Bounds on the lowest ²Σ⁺ and ⁴Σ⁺ levels of three electrons on charges 2 and 3/2 at R = 0.6 bohr

Three electrons move in the continuum around fixed point charges: X(1) and X(2) are a distance R apart, where R = 0.6. In atomic units Ĥ = h₁ + h₂ + h₃ + 1/r₁₂ + 1/r₁₃ + 1/r₂₃, with h = −∇²/2 − 2/r_X(1) − (3/2)/r_X(2). Energies omit the Coulomb energy among the centres, 3/0.6 = 5. The point group is C∞v, of whose rotations about the z axis only multiples of 45° are used to sort the states. In each of the sectors ²Σ⁺ (totally symmetric) and ⁴Σ⁺, the levels are E₀ ≤ E₁ ≤ …, with each multiplet counted once. Enclose E₀.

Bounds are rounded outwards (lower ones and ρ down, upper ones up). Percentage gaps come from the printed numbers.

The simplest bound unites the centres. With the hydrogen-like g_A = −∇²/2 − 3.5/r_A, h = (4/7)g_X(1) + (3/7)g_X(2), so dropping the repulsion and filling each g's shells gives at least −13.78125 for doublets (1s² 2s) and −9.1875 for quartets (1s 2s 2p). The states of h below −0.32 are counted by the eigenvalues above 1 of its Birman–Schwinger kernel. Expanding that in 1300 Sturmians, with a bound on the rest, shows that eigenvalue number 31 is at most 0.899, so there are only 30: 10×σ + 6×π + 3×δ + φ. Gaussian orbitals |i⟩ approximate those, and 5×σ + 3×π + δ more allow for correlation. Bounds on their residuals prove h ≥ Σ eᵢ|i⟩⟨i| − 0.32(1 − P), where P projects on all 43. These are the main ones used below, with their radius about the centre of charge, their mean inverse distance from each kind of centre (which shows where they sit) and their e:

orbital | √⟨r²⟩ | ⟨1/r_X(1)⟩ | ⟨1/r_X(2)⟩ | e
1σ | 0.672 | 2.24 | 1.93 | −4.413
2σ | 1.37 | 1.07 | 1.13 | −1.741
1π | 1.66 | 0.79 | 0.78 | −1.448
3σ | 2.19 | 0.69 | 0.64 | −1.290
4σ | 3.5 | 0.44 | 0.45 | −0.736
5σ | 3.2 | 0.40 | 0.40 | −0.691
1δ | 3.3 | 0.38 | 0.38 | −0.672
6σ | 4.6 | 0.33 | 0.32 | −0.606
1φ | 5.5 | 0.22 | 0.22 | −0.382

Without repulsion a configuration has its bare energy, the sum of its e. Bazley's projection restores part of the repulsion: by Cauchy–Schwarz, 1/r₁₂ is at least the operator that is (Q r₁₂ Q)⁻¹ on a set Q of orbital pairs and 0 elsewhere. One use of it is to split Ĥ into pairs, as half the sum of hᵢ + hⱼ + 2/rᵢⱼ. Each term is then above −4.819 (³Σ⁺) as a triplet and −6.237 (¹Σ⁺) as a singlet. That gives (3/4)(−4.819 − 6.237) ≥ −8.292 for doublets, which have on average 3/2 pairs of each kind, and (3/2)(−4.819) ≥ −7.229 for quartets, whose three pairs are all triplets. With the three projected repulsions kept together, a state with an electron outside P is only known to lie above the other two electrons' bound plus that electron's −0.32. That is a ceiling on the bounds, at −7.453 − 0.32 = −7.773 for doublets and −5.424 − 0.32 = −5.744 for quartets. With all pairs in Q, the sectors with the lowest bounds are:

sector | lowest configuration | bare | configurations | E₀ ≥
²Σ⁺ | (1σ)² 2σ | −4.413 − 4.413 − 1.741 = −10.567 | 2990 | −7.825
²Π | (1σ)² 1π | −4.413 − 4.413 − 1.448 = −10.274 | 4382 | ceiling
²Δ | (1σ)² 1δ | −4.413 − 4.413 − 0.672 = −9.498 | 3284 | ceiling
²Φ | (1σ)² 1φ | −4.413 − 4.413 − 0.382 = −9.208 | 2238 | ceiling
⁴Σ⁺ | 1σ 2σ 3σ | −4.413 − 1.741 − 1.290 = −7.444 | 1265 | −5.860
⁴Π | 1σ 2σ 1π | −4.413 − 1.741 − 1.448 = −7.602 | 2070 | −5.811
⁴Σ⁻ | 1σ (1π)² | −4.413 − 1.448 − 1.448 = −7.309 | 1020 | ceiling
⁴Δ | 1σ 2σ 1δ | −4.413 − 1.741 − 0.672 = −6.826 | 1523 | ceiling
⁴Φ | 1σ 2σ 1φ | −4.413 − 1.741 − 0.382 = −6.536 | 1030 | ceiling

The next bare energies in ²Σ⁺ are (1σ)² 3σ at −10.116, (1σ)² 4σ at −9.562 and (1σ)² 5σ at −9.517. The next bare energies in ⁴Σ⁺ are 1σ 2σ 4σ at −6.890, 1σ 2σ 5σ at −6.845 and 1σ 2σ 6σ at −6.760. With Q limited to pairs of the lowest orbitals (19 s in all), the ceiling and the first two levels' bounds are:

orbitals | ²Σ⁺ ceiling | E₀ ≥ | E₁ ≥ | ⁴Σ⁺ ceiling | E₀ ≥ | E₁ ≥
2 | −7.970 | −8.941 | −8.387 | −6.182 | −6.784 | −6.548
4 | −7.964 | −8.935 | −8.381 | −6.024 | −6.784 | −6.441
5 | −7.937 | −8.354 | −8.309 | −5.804 | −6.221 | −6.176
7 | −7.934 | −8.221 | −8.020 | −5.792 | −6.079 | −5.959
13 | −7.932 | −8.219 | −8.018 | −5.791 | −6.078 | −5.908
17 | −7.924 | −8.003 | −7.971 | −5.786 | −5.915 | −5.818
30 | −7.920 | −7.999 | −7.967 | −5.785 | −5.913 | ceiling
36 | −7.887 | −7.959 | −7.928 | −5.770 | −5.894 | ceiling
43 | −7.773 | −7.825 | −7.802 | −5.744 | −5.860 | ceiling

For a normalized ψ of K symmetrized correlated Gaussians, λ = ⟨Ĥ⟩ is an upper bound and r = (Ĥ − λ)ψ is the residual. If λ < ρ ≤ E₁, then (Ĥ − E₀)(Ĥ − ρ) ≥ 0, which gives Temple's E₀ ≥ λ − ‖r‖²/(ρ − λ). Even with half its kinetic energy, h is certified to stay above −6.9. So with T the electrons' kinetic energy and any s > 0, Ĥ + c ≥ (T + s)/2 for c = 20.7 + s/2. Dividing the product by Ĥ + c discounts the residual's short wavelengths, and gives the weighted bound E₀ ≥ λ − μ(ρ + c)/(ρ − λ) for a certified μ ≥ 2⟨r|(T + s)⁻¹|r⟩. Both norms are rounded up far enough to cover the rounding of λ.

In ²Σ⁺, 32, 64, 128 and 256 correlated Gaussians give the upper bounds −7.741, −7.748, −7.751 and −7.752. Temple's inequality cannot start, since E₁ is only known to exceed −7.802, which is not above any of them.

⁴Σ⁺ has ρ = −5.744, s = 5 and c = 23.2:

K | λ | ‖r‖² | μ | Temple's bound | weighted bound | seconds
4 | −5.654 | 7.83 | 0.201 | no bound | no bound | 0.3
8 | −5.783 | 5.92 | 0.101 | −157.6 | −50.990 | 0.6
16 | −5.828 | 4.32 | 0.0321 | −57.3 | −12.499 | 1.3
32 | −5.842 | 2.53 | 0.00981 | −31.7 | −7.590 | 3.4
64 | −5.846 | 1.38 | 0.00224 | −19.4 | −6.230 | 9.4
128 | −5.8476 | 0.625 | 0.000487 | −11.89 | −5.9297 | 30
256 | −5.8478 | 0.486 | 0.000125 | −10.53 | −5.8689 | 100

In the last row ρ − λ = 0.1038, so the weighted bound subtracts 0.000125·17.456/0.1038 ≤ 0.0211.

Here are the lower bounds together. In brackets is each one's gap to the best upper bound, relative to the ionization energy (the ion's ground energy, from a separate trial function, less this level's upper bound: −7.389 + 7.752 = 0.363 for ²Σ⁺) and the mean electron repulsion (1.372 for ⁴Σ⁺).

method | ²Σ⁺ | ⁴Σ⁺
united centres | −13.782 (1661%) | −9.188 (243%)
bare | −10.567 (775%) | −7.444 (116%)
pairs | −8.292 (149%) | −7.229 (101%)
Bazley, 43 orbitals | −7.825 (20%) | −5.860 (0.89%)
Temple | no bound | −10.53 (341%)
weighted | no bound | −5.8689 (1.5%)
E₀ ∈ | [−7.825, −7.752] | [−5.860, −5.8478]

⁴Σ⁺ − ²Σ⁺ is in [1.892, 1.9772], and the first row whose bound on ⁴Σ⁺ proves that order is "bare". Adding 5 for the centres puts ²Σ⁺ above −2.825, at least 1.147 above separated centres with two 1s electrons on a charge 2 and one 1s electron on a charge 3/2 (at most −(2 − 5/16)² − 9/8 ≤ −3.972, by a screened 1s² trial function). With only ²Γ ≥ −7.773 from Bazley's projection, this does not prove ²Σ⁺ to be the lowest doublet. The lowest quartet is ⁴Σ⁺, as the same methods give ⁴Π ≥ −5.811 and at least −5.744 in every other sector. The last trial functions have these means, which are not bounds (Σ runs over the electrons or their pairs, and equivalent centres are averaged):

state | kinetic energy | r₁₂ | Σ1/rᵢⱼ | Σ1/r_X(1) | Σ1/r_X(2)
²Σ⁺ | 5.455 | 2.23 | 2.215 | 4.623 | 4.118
⁴Σ⁺ | 4.599 | 2.83 | 1.372 | 3.499 | 3.214